Ten electrons in a two-dimensional parabolic dot

N = 10 electrons have H = Σ½(pᵢ² + rᵢ²) + ΣV(rᵢⱼ) on ℝ², in oscillator units, with V = 1/r for each of 45 pair distances r. The ratio of the oscillator length to the effective Bohr radius is thus 1. E is the ground-state energy.

Bounds are rounded outwards (lower ones down, upper ones up). Gaps come from the printed numbers.

Filling shells gives 2 × 1 + 4 × 2 + 4 × 3 = 22 for V = 0, of which 21 is internal. Keeping fractions x of the internal kinetic energy and y of the trap leaves 21√(xy).

Tangent: convexity in r² gives 1/r ≥ 3/(2 × 2.65) − r²/(2 × 2.65³). Over 45 pairs that uses 10 × 1/2.65³ = 0.53736 of the trap, so E ≥ 1 + 21√0.46264 + 67.5/2.65, at least 40.75.

Pairs: give them 0.3 of the kinetic energy and 0.7 of the trap, as 0.6p²/10 + 0.7r²/20 + 1/r each. Its levels are certified to be at least 0.6969 if even and 0.7076 if odd, and the Young diagram [2⁵] allows the most even pairs, (45 − 15)/2 = 15. So E ≥ 1 + 21√(0.7 × 0.3) + 15 × 0.6969 + 30 × 0.7076 ≥ 42.30. Giving them everything, as Hall and Post do, yields 41.38.

Onsager: centre a countercharge 10 on the centre of mass, ρ = 0, with surface density ∝ √(3.55² − ρ²). In the plane its potential is at least 7.5π(1 − ρ²/25.205)/3.55, and its self-energy is 30π/3.55. Spreading each electron on a sphere of radius 3.55/√30 costs at most √30/3.55. As field energy is positive, ΣV + 0.52665 × ½Σρᵢ² ≥ 1 × (39.823 − 15.429) up to rounding, so E ≥ 1 + 21√0.47335 + 24.394, at least 39.84.

From above, average the C(6, 4) determinants of least quanta at internal frequency Ω. By relative quanta q, with 1/r in units of √(πΩ/2):
q | pairs | ⟨1/r⟩ | product
0 | 33/4 | 1 | 8.250
1 | 114/5 | 1/2 | 11.400
2 | 27/5 | 1/2 | 2.700
3 | 39/5 | 3/8 | 2.925
4 | 3/4 | 3/8 | 0.281
The sum is 25.556, so the energy is 1 + 10.5(Ω + 1/Ω) + 32.030√Ω, and Ω = 0.58 gives E ≤ 49.59.

Relative to the shift 49.59 − 22, the gaps are 32% for the tangent, 26% for pairs and 35% for Onsager, so 42.30 ≤ E ≤ 49.59.

For other N:
N | free | tangent point | tangent bound | radius | Onsager | Ω | upper
5 | 8 | 2.2 | 12.91 | 3.15 | 11.59 | 0.63 | 15.36
9 | 19 | 2.55 | 34.34 | 3.45 | 33.15 | 0.59 | 41.63
11 | 25 | 2.7 | 47.49 | 3.6 | 46.96 | 0.56 | 58.02
20 | 60 | 3.2 | 126.89 | 4.15 | 134.36 | 0.51 | 158.14